Lattice gas on the two-sublattice bcc lattice, with V₁, V₂, V₂′, V₃′ and ε_A

The infinite two-sublattice bcc lattice consists of the integer points (x, y, z) with all three coordinates even (type A) or all odd (type B), with metric R² = x² + y² + z². Each site has an occupation n = 0 or 1, and H = Σ V nᵢnⱼ, counting each pair once, with couplings labelled by symmetry class. A particle also costs ε_A on type A.

class | R² | example | pairs per site
1 | 3 | (0,0,0) to (1,1,1), A–B | 4
2 | 4 | (0,0,0) to (2,0,0), A–A | 3/2
2′ | 4 | (−1,1,1) to (1,1,1), B–B | 3/2
3′ | 8 | (−1,−1,1) to (1,1,1), B–B | 3

Bound the least energy per site E₀ at each density θ from 0 to 1, for (V₁, V₂, V₂′, V₃′, ε_A) = (4, −1, 1, 1, 0), (3, 2, 2, 1, 0) and (3, 1, 2, 2, 2).

With spatial averages θ = ⟨n⟩ and P = ⟨nᵢnⱼ⟩, the energy per site is E = 4V₁P₁ + (3/2)V₂P₂ + (3/2)V₂′P₂′ + 3V₃′P₃′ + (1/2)ε_A θ_A. An inequality that holds in every state of a small cluster can be averaged over all the cluster's symmetry images. That makes it a linear constraint on these moments in any configuration, periodic or not. Below, a, b, c, … are the values on a cluster's sites, in order, and brackets give the classes of their pairs. Coexisting domains of two structures attain the chord between their points (θ, E). Kanamori's method proves a chord to be E₀ by writing E minus the chord as a sum of nonnegative terms. Overall θ = (θ_A + θ_B)/2.

For (4, −1, 1, 1, 0), E = 16P₁ − (3/2)P₂ + (3/2)P₂′ + 3P₃′. A search of periodic cells suggests these structures, with moments (θ_A, θ_B, P₁, P₂, P₂′, P₃′):
I: the empty lattice; (0, 0, 0, 0, 0, 0); θ = 0, E = 0
II: particles on type A and vacancies on type B; (1, 0, 0, 1, 0, 0); θ = 1/2, E = −3/2
III: vacancies only at (1,1,1), (1,3,1), (1,1,3), with periods (2,2,2), (2,−2,2), (−2,2,2) (8-site cell, space group Im-3m); (1, 1/4, 1/4, 1, 0, 0); θ = 5/8, E = 5/2
IV: vacancies only at (1,1,1), with periods (2,0,0), (0,2,2), (0,2,−2) (4-site cell, space group P4/mmm); (1, 1/2, 1/2, 1, 1/6, 1/6); θ = 3/4, E = 29/4
V: vacancies only at (1,1,1), with periods (2,2,2), (2,−2,2), (−2,2,2) (8-site cell, space group Im-3m); (1, 3/4, 3/4, 1, 1/2, 1/2); θ = 7/8, E = 51/4
VI: the full lattice; (1, 1, 1, 1, 1, 1); θ = 1, E = 19

On the pair a (0,0,0), b (2,0,0) [types AA; in class 2], L₁ = ⟨b(1−a)⟩ = θ_A − P₂ ≥ 0.
Chord I–II is exact, as E + 3θ = (3/2)L₁ + (3/2)θ_B + 16P₁ + (3/2)P₂′ + 3P₃′ ≥ 0.
On (0,0,0), (1,1,1) [types AB; in class 1], L₂ = ⟨(1−a)(1−b)⟩ = 1 − θ_A − θ_B + P₁ ≥ 0.
Chord II–III is exact, as E − (32θ − 35/2) = 16L₂ + (3/2)(1 − P₂) + (3/2)P₂′ + 3P₃′ ≥ 0.
On the regular tetrahedron a (−1,−1,−1), b (1,1,−1), c (1,−1,1), d (−1,1,1) [types BBBB; all pairs in class 3′], the integer N = a+b+c+d has ⟨N⟩ = 4θ_B and ⟨N²⟩ = 4θ_B + 12P₃′, so (N−1)(N−2) ≥ 0 gives L₃ = 1 − 4θ_B + 6P₃′ ≥ 0.
On the square a (−1,−1,1), b (1,−1,1), c (−1,1,1), d (1,1,1) [types BBBB; ab, ac, bd, cd in class 2′; ad, bc in 3′], N = a+b+c+d has ⟨N⟩ = 4θ_B and ⟨N²⟩ = 4θ_B + 8P₂′ + 4P₃′, so (N−1)(N−2) ≥ 0 gives L₄ = 1 − 4θ_B + 4P₂′ + 2P₃′ ≥ 0.
Chord III–IV is exact, as E − (38θ − 85/4) = 16L₂ + (3/8)L₃ + (3/8)L₄ + 3(1 − θ_A) + (3/2)(1 − P₂) ≥ 0.
On the sites of L₃, N = a+b+c+d has ⟨N⟩ = 4θ_B and ⟨N²⟩ = 4θ_B + 12P₃′, so (N−2)(N−3) ≥ 0 gives L₅ = 3 − 8θ_B + 6P₃′ ≥ 0.
On the sites of L₄, N = a+b+c+d has ⟨N⟩ = 4θ_B and ⟨N²⟩ = 4θ_B + 8P₂′ + 4P₃′, so (N−2)(N−3) ≥ 0 gives L₆ = 3 − 8θ_B + 4P₂′ + 2P₃′ ≥ 0.
Chord IV–V is exact, as E − (44θ − 103/4) = 16L₂ + (3/8)L₅ + (3/8)L₆ + 6(1 − θ_A) + (3/2)(1 − P₂) ≥ 0.
On (−1,−1,1), (1,1,1) [types BB; in class 3′], L₇ = ⟨(1−a)(1−b)⟩ = 1 − 2θ_B + P₃′ ≥ 0.
On (−1,1,1), (1,1,1) [types BB; in class 2′], L₈ = ⟨(1−a)(1−b)⟩ = 1 − 2θ_B + P₂′ ≥ 0.
Chord V–VI is exact, as E − (50θ − 31) = 16L₂ + 3L₇ + (3/2)L₈ + 9(1 − θ_A) + (3/2)(1 − P₂) ≥ 0.

So at chemical potential μ the ground state has θ = 1/2 for −3 < μ < 32, θ = 5/8 for 32 < μ < 38, θ = 3/4 for 38 < μ < 44 and θ = 7/8 for 44 < μ < 50. A linear program at fixed θ also bounds E₀, starting from the range that the one-site moments leave each term alone (Fréchet's inequalities). The table gives its bound at the θ of II, III, IV and V as larger clusters are admitted, and the worst gap there, relative to the 25/4 by which II beats a random arrangement with the same θ, which has E = 19/4.

θ | 1/2 | 5/8 | 3/4 | 7/8 | gap
each term alone (Fréchet) | −3/2 | 5/2 | 13/2 | 51/4 | 12%
plus L on ≤ 4 sites | −3/2 | 5/2 | 29/4 | 51/4 | 0

For (3, 2, 2, 1, 0), E = 12P₁ + 3P₂ + 3P₂′ + 3P₃′. The candidates are:
I: θ = 0, E = 0
VII: particles only where x + y + z ≡ 0 mod 4 (4-site cell, space group Fm-3m); (1/2, 0, 0, 0, 0, 0); θ = 1/4, E = 0
II: θ = 1/2, E = 3
III: θ = 5/8, E = 6
IV: θ = 3/4, E = 10
V: θ = 7/8, E = 15
VI: θ = 1, E = 21

Chord I–VII is exact, as E = 12P₁ + 3P₂ + 3P₂′ + 3P₃′ ≥ 0.
On the tetrahedron a (0,0,0), b (2,0,0), c (1,−1,1), d (1,1,1) [types AABB; ac, ad, bc, bd in 1; ab in 2; cd in 2′], N = a+b+c+d has ⟨N⟩ = 2θ_A + 2θ_B and ⟨N²⟩ = 2θ_A + 2θ_B + 8P₁ + 2P₂ + 2P₂′, so (N−1)(N−2) ≥ 0 gives L₉ = 1 − 2θ_A − 2θ_B + 4P₁ + P₂ + P₂′ ≥ 0.
Chord VII–II is exact, as E − (12θ − 3) = 3L₉ + 3P₃′ ≥ 0.
On the sites of L₁, L₁₀ = ⟨(1−a)(1−b)⟩ = 1 − 2θ_A + P₂ ≥ 0.
On (0,0,0), (−1,−1,1), (1,1,1) [types ABB; ab, ac in 1; bc in 3′], (a+b+c−1)(a+b+c−2) ≥ 0 gives L₁₁ = 1 − θ_A − 2θ_B + 2P₁ + P₃′ ≥ 0.
On (0,0,0), (−1,1,1), (1,1,1) [types ABB; ab, ac in 1; bc in 2′], (a+b+c−1)(a+b+c−2) ≥ 0 gives L₁₂ = 1 − θ_A − 2θ_B + 2P₁ + P₂′ ≥ 0.
Chord II–III is exact, as E − (24θ − 9) = 3L₁₀ + 3L₁₁ + 3L₁₂ ≥ 0.
On the centred tetrahedron a (−1,−1,−1), b (1,1,−1), c (0,0,0), d (1,−1,1), e (−1,1,1) [types BBABB; ac, bc, cd, ce in 1; ab, ad, ae, bd, be, de in 3′], N = a+b+c+d+e has ⟨N⟩ = θ_A + 4θ_B and ⟨N²⟩ = θ_A + 4θ_B + 8P₁ + 12P₃′, so (N−2)(N−3) ≥ 0 gives L₁₃ = 3 − 2θ_A − 8θ_B + 4P₁ + 6P₃′ ≥ 0.
On a (0,0,0), b (−1,−1,1), c (1,−1,1), d (−1,1,1), e (1,1,1) [types ABBBB; ab, ac, ad, ae in 1; bc, bd, ce, de in 2′; be, cd in 3′], N = a+b+c+d+e has ⟨N⟩ = θ_A + 4θ_B and ⟨N²⟩ = θ_A + 4θ_B + 8P₁ + 8P₂′ + 4P₃′, so (N−2)(N−3) ≥ 0 gives L₁₄ = 3 − 2θ_A − 8θ_B + 4P₁ + 4P₂′ + 2P₃′ ≥ 0.
Chord III–IV is exact, as E − (32θ − 14) = 8L₂ + 3L₁₀ + (1/4)L₁₃ + (3/4)L₁₄ ≥ 0.
Chord IV–V is exact, as E − (40θ − 20) = 12L₂ + (1/4)L₅ + (3/4)L₆ + 3L₁₀ + 2(1 − θ_A) ≥ 0.
Chord V–VI is exact, as E − (48θ − 27) = 12L₂ + 3L₇ + 3L₈ + 3L₁₀ + 6(1 − θ_A) ≥ 0.
So θ = 1/4 for 0 < μ < 12, θ = 1/2 for 12 < μ < 24, θ = 5/8 for 24 < μ < 32, θ = 3/4 for 32 < μ < 40 and θ = 7/8 for 40 < μ < 48.

For (3, 1, 2, 2, 2), E = θ_A + 12P₁ + (3/2)P₂ + 3P₂′ + 6P₃′. The candidates are:
I: θ = 0, E = 0
VIII: particles only at (1,1,1), with periods (2,2,2), (2,−2,2), (−2,2,2) (8-site cell, space group Im-3m); (0, 1/4, 0, 0, 0, 0); θ = 1/8, E = 0
VII: θ = 1/4, E = 1/2
II: θ = 1/2, E = 5/2
III: θ = 5/8, E = 11/2
IV: θ = 3/4, E = 10
V: θ = 7/8, E = 16
VI: θ = 1, E = 47/2

Chord I–VIII is exact, as E = θ_A + 12P₁ + (3/2)P₂ + 3P₂′ + 6P₃′ ≥ 0.
On the octahedron a (1,−1,−1), b (1,1,−1), c (0,0,0), d (2,0,0), e (1,−1,1), f (1,1,1) [types BBAABB; ac, ad, bc, bd, ce, cf, de, df in 1; cd in 2; ab, ae, bf, ef in 2′; af, be in 3′], N = a+b+c+d+e+f has ⟨N⟩ = 2θ_A + 4θ_B and ⟨N²⟩ = 2θ_A + 4θ_B + 16P₁ + 2P₂ + 8P₂′ + 4P₃′, so (N−1)(N−2) ≥ 0 gives L₁₅ = 1 − 2θ_A − 4θ_B + 8P₁ + P₂ + 4P₂′ + 2P₃′ ≥ 0.
Chord VIII–VII is exact, as E − (4θ − 1/2) = (1/2)L₁₅ + 8P₁ + P₂ + P₂′ + 5P₃′ ≥ 0.
Chord VII–II is exact, as E − (8θ − 3/2) = L₉ + (1/2)L₁₅ + 4P₁ + 5P₃′ ≥ 0.
Chord II–III is exact, as E − (24θ − 19/2) = 4L₂ + (3/2)L₁₀ + 4L₁₁ + 3P₂′ + 2P₃′ ≥ 0.
Chord III–IV is exact, as E − (36θ − 17) = 12L₂ + (3/4)L₃ + (3/4)L₄ + (3/2)L₁₀ + 2(1 − θ_A) ≥ 0.
Chord IV–V is exact, as E − (48θ − 26) = 12L₂ + (3/4)L₅ + (3/4)L₆ + (3/2)L₁₀ + 8(1 − θ_A) ≥ 0.
Chord V–VI is exact, as E − (60θ − 73/2) = 12L₂ + 6L₇ + 3L₈ + (3/2)L₁₀ + 14(1 − θ_A) ≥ 0.
So θ = 1/8 for 0 < μ < 4, θ = 1/4 for 4 < μ < 8, θ = 1/2 for 8 < μ < 24, θ = 5/8 for 24 < μ < 36, θ = 3/4 for 36 < μ < 48 and θ = 7/8 for 48 < μ < 60.

The searches whose results were kept took 0.7 s.